Ising network of six spins with a uniform cavity mode

With Pauli matrices X, Y, Z, and no cut-off on the quanta, whose energy is the unit,
H = h + a†a + gV(a + a†), g = 0.3,
h = X₁ + X₂ + X₃ + X₄ + X₅ + X₆ + Z₁Z₂ + Z₁Z₅ + Z₂Z₃ + Z₂Z₆ + Z₃Z₄ + Z₃Z₆ + Z₄Z₅ + Z₄Z₆,
V = Z₁ + Z₂ + Z₃ + Z₄ + Z₅ + Z₆.
Enclose the lowest energy E.

Bounds are rounded outwards (lower ones down, upper ones up). Gaps come from the printed numbers.

h has the lowest level −7.49244. With |A|² = A†A, dropping |a + gV|² leaves h − 0.09V² ≥ −7.734, where
V² = 6 + 2(Z₁Z₂ + Z₁Z₃ + Z₁Z₄ + Z₁Z₅ + Z₁Z₆ + Z₂Z₃ + Z₂Z₄ + Z₂Z₅ + Z₂Z₆ + Z₃Z₄ + Z₃Z₅ + Z₃Z₆ + Z₄Z₅ + Z₄Z₆ + Z₅Z₆).
The bound ignores the commutators
C = [h, V] = −2i(Y₁ + Y₂ + Y₃ + Y₄ + Y₅ + Y₆),
D = [V, C] = −4(X₁ + X₂ + X₃ + X₄ + X₅ + X₆),
C†C = 24 + 8(Y₁Y₂ + Y₁Y₃ + Y₁Y₄ + Y₁Y₅ + Y₁Y₆ + Y₂Y₃ + Y₂Y₄ + Y₂Y₅ + Y₂Y₆ + Y₃Y₄ + Y₃Y₅ + Y₃Y₆ + Y₄Y₅ + Y₄Y₆ + Y₅Y₆).

Eigenstates have ⟨[H, Va]⟩ = ⟨(C − V)a − gV²⟩ = 0. Adding cg times this and its adjoint turns the square into |a + g(1 − c)V − gcC|², and leaves h − g²[(1 + c²)V² − c(1 − c)D + c²C†C]. Its lowest level, a lower bound on E for any c, is at least −7.657 at c = 0.05, −7.608 at 0.1, −7.586 at 0.15, −7.594 at 0.2 and −7.632 at 0.25 (near the best of eleven values tried, 30 ms in all). For c = 0.15 the operator is
h − 0.092025V² + 0.011475D − 0.002025C†C = −0.60075 + 0.9541(X₁ + X₂ + X₃ + X₄ + X₅ + X₆) − 0.0162(Y₁Y₂ + Y₁Y₃ + Y₁Y₄ + Y₁Y₅ + Y₁Y₆ + Y₂Y₃ + Y₂Y₄ + Y₂Y₅ + Y₂Y₆ + Y₃Y₄ + Y₃Y₅ + Y₃Y₆ + Y₄Y₅ + Y₄Y₆ + Y₅Y₆) + 0.81595(Z₁Z₂ + Z₁Z₅ + Z₂Z₃ + Z₂Z₆ + Z₃Z₄ + Z₃Z₆ + Z₄Z₅ + Z₄Z₆) − 0.18405(Z₁Z₃ + Z₁Z₄ + Z₁Z₆ + Z₂Z₄ + Z₂Z₅ + Z₃Z₅ + Z₅Z₆).

The adiabatic bound works with the coordinate q = (a + a†)/2 instead. The zero-point energy of an oscillator of frequency κ gives a†a ≥ (1 − κ²)q² − (1 − κ)/2, and what is left can be minimized at each q. The lowest level of h + 0.6qV is concave in q, so it lies above its chords, and its slope is at most 3.6 in size. At q = 0, ±0.4, …, ±2.4 it is at least −7.493, −7.534, −7.658, −7.862, −8.142, −8.492, −8.908. With κ = 0.7 the worst piece is −7.493 − 0.1025q + 0.51q² − 0.15, at q ≈ 0.100, so E ≥ −7.649. A finer and wider grid gives −7.568 at κ = 0.85, and a coherent state at q = 0 gives E ≤ −7.492.

Ritz gives −7.5406 with 1 quantum, −7.54412 with 2 and −7.5444503 with 4. From below, E ≥ x if every 64×64 pivot Fₙ = h + n − x − (n + 1)g²VFₙ₊₁⁻¹V is positive, where a completed square shows Fₙ ≥ n/2 for large n. With that and Ritz at 23 quanta, E is in [−7.5444521, −7.5444520] (0.1 s). Relative to the shift from h's level (≈ 0.0520) the gaps are 365% (square), 80% (commutator) and 45% (adiabatic).

uncertified means | h | V² | D | C†C
lowest level at c = 0 | −7.47 | 2.89 | 20.22 | 37.28
at c = 0.15 | −7.48 | 2.73 | 19.93 | 38.61
Ritz state, with ⟨a†a⟩ ≈ 0.017 | −7.45 | 2.63 | 19.65 | 40.74

As g varies, with the lower bounds on the left:
g | square | commutator (c) | adiabatic (κ) | E | coherent state
0.075 | −7.507 | −7.498 (0.15) | −7.498 (0.99) | [−7.496, −7.495] | −7.492
0.15 | −7.550 | −7.515 (0.15) | −7.513 (0.96) | [−7.505, −7.504] | −7.492
0.225 | −7.624 | −7.544 (0.15) | −7.533 (0.92) | [−7.521, −7.520] | −7.492
0.3 | −7.734 | −7.586 (0.15) | −7.568 (0.85) | [−7.545, −7.544] | −7.492
0.45 | −8.100 | −7.731 (0.15) | −7.670 (0.65) | [−7.626, −7.625] | −7.492
0.6 | −8.927 | −8.041 (0.2) | −7.936 (0.2) | [−7.828, −7.827] | −7.502